Which of these steps are valid? Checking proposed lower bounds for the ³P° energy of Ge²⁴⁺

In Ge²⁴⁺, N = 8 electrons move around a fixed nucleus of charge Z = 32. In atomic units their nonrelativistic Hamiltonian is H = Σ h_i + Σ 1/r_ij, with h = −½∇² − Z/r and the second sum over the 28 pairs. We bound E, the lowest energy with total spin S = 1, orbital angular momentum L = 1 and odd parity, in the continuum and not just in a basis set. H conserves those and the z components of S and L, so we fix them all. States and levels of H always mean those of this sector. Working is shown rounded, but the final bounds have been verified in interval arithmetic from the exact integrals. Bounds on E are rounded outwards, and other bounds may be too. Some working uses unrounded values, so its last digits may not match, and a number printed as zero may only be small.

Shells and pairs
The levels of h are −Z²/2n², which is −512 for the K shell (1s) and −128 for the L shell (2s and 2p). Call everything orthogonal to them external, or X. There h ≥ −Z²/18 = −56.9. The lowest occupation of the shells is K²L⁶, with a one-electron energy of −(7/4)Z² = −1792. Its only ³P° term comes from the configuration 1s² 2s 2p⁵. Call it Φ. Here are the hydrogenic pair states, with the mean number of pairs that Φ has in each.
pair | number | ⟨r₁₂⟩ | ⟨1/r₁₂⟩
1s² ¹S | 1 | 0.06836 | 20.00
1s2s ¹S | 1/2 | 0.1928 | 7.418
1s2s ³S | 3/2 | 0.1957 | 6.014
1s2p ¹P° | 5/2 | 0.1596 | 8.316
1s2p ³P° | 15/2 | 0.1682 | 7.223
2s² ¹S | 0 | 0.2645 | 4.812
2s2p ¹P° | 1 | 0.2102 | 6.125
2s2p ³P° | 4 | 0.2783 | 4.250
2p² ¹S | 2/3 | 0.2135 | 6.938
2p² ³P | 6 | 0.2256 | 5.250
2p² ¹D | 10/3 | 0.2208 | 5.925
The pairs 2s² ¹S and 2p² ¹S have the same symmetry. The element between them is 0.05899 for r₁₂.

The upper bound
Summed over the pairs, the repulsion is 20.00 + (1/2)·7.418 + (3/2)·6.014 + (5/2)·8.316 + (15/2)·7.223 + 6.125 + 4·4.250 + (2/3)·6.938 + 6·5.250 + (10/3)·5.925 = 186.7, so the hydrogenic state has the energy −1605.3. With Z − q in place of Z in its orbitals, it has −(7/4)(Z² − q²) + 5.834(Z − q). That is least at q = 1.67, and gives E ≤ −1610.1. Hydrogenic orbitals with the separate charges 31.6 for 1s, 30.1 for 2s and 28.6 for 2p, made orthogonal in order of n, give E ≤ −1613.2.

A valid lower bound to start from
Bazley's inequality says that 1/r₁₂ ≥ Π(Π r₁₂ Π)⁻¹Π for any projector Π on pair states. For each pair we may choose Π according to where the other electrons are, since that commutes with everything that acts on the pair. Take Π to project on the KK, KL or LL pair states, whichever makes the number of K electrons 2. The resulting Hamiltonian conserves the occupation of the shells. With two K electrons, each pair within the K and L shells keeps a repulsion of 1/⟨r₁₂⟩. The exception is 2s² ¹S with 2p² ¹S, whose 2 × 2 matrix has to be inverted. That gives them 4.029 and 4.991, with −1.113 between them. All other pairs keep nothing.

Φ keeps a repulsion of 14.63 + (1/2)·5.186 + (3/2)·5.111 + (5/2)·6.264 + (15/2)·5.946 + 4.757 + 4·3.593 + (2/3)·4.991 + 6·4.433 + (10/3)·4.530 = 149.3, which gives an energy of −1642.7. Each other occupation that occurs in the sector has a floor under its energy.
occupation | one-electron energy ≥ | lowest term | repulsion kept | floor
K²L⁵X | −1720.9 | 1s² 2s² 2p³ ⁴S° | 111.9 | −1609.0
K²L⁴X² | −1649.8 | 1s² 2s² 2p² with 1s² 2p⁴ ³P | 83.2 | −1566.6
Of the remaining occupations that symmetry doesn't rule out, K²L³X³ has the lowest floor, −1519.8.
So −1642.7 ≤ E ≤ −1613.2. Here, as exercises, are some proposals for other steps that a proof might take. We set them knowing the answers, and any of them may be wrong on purpose. An operator inequality has to hold in every state, so one test function can refute it, but only an argument can confirm it.

Proposal 1
Remove the angles, with 1/r₁₂ ≥ 0.6/max(r₁, r₂).
Check: The mean of 1/r₁₂ over directions is 1/max(r₁, r₂), which has the sum 194 in Φ. But the inequality has to hold in every direction. With the electrons on opposite sides at the same radius r, it needs 1/2r ≥ 0.6/r. So the step is false. The coefficient can be at most 1/2.

Proposal 2
Use the screened 2p orbitals of charge 28.6, with projector p, in place of the hydrogenic ones. For l = 1, bound the one-electron operator by h ≥ −128.46p − 71(1 − p).
Check: In the screened orbital itself ⟨h⟩ = −126.56, so no harm shows there. But h couples it to other orbitals. Its squared overlap with the true 2p is [4·28.6·32/60.6²]⁵ = 0.9844. In the true orbital the left side is −128.00, and the right side is −128.46·0.9844 − 71·0.0156 = −127.56. So the step is false. To find a valid coefficient, note that h + 71 has one negative level with l = 1, and that the next level of h is −56.89. So the mean of its inverse in the screened orbital is at most G = −0.9844/57.00 + 0.0156/14.11 = −0.01616. Since that is negative, h + 71 ≥ p/G. Any coefficient of p up to −71 + 1/G = −132.88 is therefore valid.

Proposal 3
Use Onsager's inequality, Σ 1/r_ij ≥ Σ (w∗σ)(r_i) − ½∫σ(w∗σ) − Nw(0)/2 for any charge σ, with w(r) = 1/r for r > 0.045, and (3 − r²/0.045²)/0.09 within.
Check: This w is at most 1/r. The argument also needs the w-energy of the electrons minus σ to be nonnegative, so the Fourier transform of w must be nonnegative. This w is the potential of a charged ball, with the transform (4π/k²)·3(sin u − u cos u)/u³, where u = 0.045k. That is negative at k = 133, so the argument is false.

Proposal 4
Raise the floor under external p electrons. Count the p orbitals χ with radial part r² exp(−15r) along with the K and L shells. Then every p orbital orthogonal to all of these has ⟨h⟩ ≥ −41.3.
Check: Made orthogonal to 2p, χ has the weight 0.715 in 3p, at −56.9, and 0.097 in 4p, at −32.0. The combination of those two that is orthogonal to χ has ⟨h⟩ = −(0.097·56.9 + 0.715·32.0)/0.812 = −35.0. In the other direction, an orbital orthogonal to χ has a weight of at most 1 − 0.715 in 3p, and the rest is at −32.0 or above. So ⟨h⟩ ≥ −39.1 is valid, and so is the step.

Proposal 5
Bound the repulsion from above by the kinetic energy, so as to control a term of the wrong sign. For singlet pairs such as 2s2p ¹P°, use 1/r₁₂ ≤ 0.05(−½∇₁² − ½∇₂²) + 4.
Check: In that state the two sides are 6.12 and 16.8. The pair's kinetic energy is that of its centre of mass, which can be as small as we like, plus −∇² in the relative position. A singlet's relative motion has even angular momentum, at least l = 0. So we need the lowest such level of the hydrogenic operator −0.05∇² − 1/r, which is −1/(4·0.05) = −5.00, to be at least −4. The step is false.

Proposal 6
Replace the repulsion by a simpler function, with 1/r₁₂ ≥ 6.5 − 44r₁₂².
Check: The function 1/r + 44r² is least where r³ = 1/(2·44), or r = 0.225, and there it is 3/2r = 6.67. That has to be at least 6.5, so the step is valid. Summed over the pairs of Φ, the right side has the mean 28·6.5 − 44·1.41 = 120, against the 149 that Bazley's inequality keeps.

Proposal 7
The same floors, taken over all terms, show that the ground-state energy of Ge²⁵⁺ is at least −1552.1. Sum that over the 8 ways of leaving one electron out, and divide by 7. That gives E ≥ −1773.9.
Check: The sum has each h seven times, and each pair's repulsion six times. After dividing, it is H less 1/7 of the repulsion, which is below H. So the step is valid. But the bound would be sharp only if every seven electrons included two K electrons, as if the K shell held 16/7.

Proposal 8
Use Temple's inequality, E ≥ μ − σ²/(β − μ), where μ and σ² are the mean and variance of H in Φ. For the second level β, take μ plus the one-electron energy needed to reach K²L⁵X.
Check: Here μ = −1605.3 and σ² = 1453. With β = −1534.2, the formula gives −1625.8. The inequality needs β to be above μ, and no higher than the true second level. This β assumes that an excited state has as much repulsion as Φ. But the matrix of H on Φ and the hydrogenic 1s² 2s 2p⁴ 3p states of the same term has a second eigenvalue of −1555.1, and the true second level can only be lower. So the step is false. What we have proved is that H is at least −1609.0 on the sector's states orthogonal to Φ, so by the min-max principle its second level is at least that. That floor isn't clearly above μ, so Temple's inequality is of no use.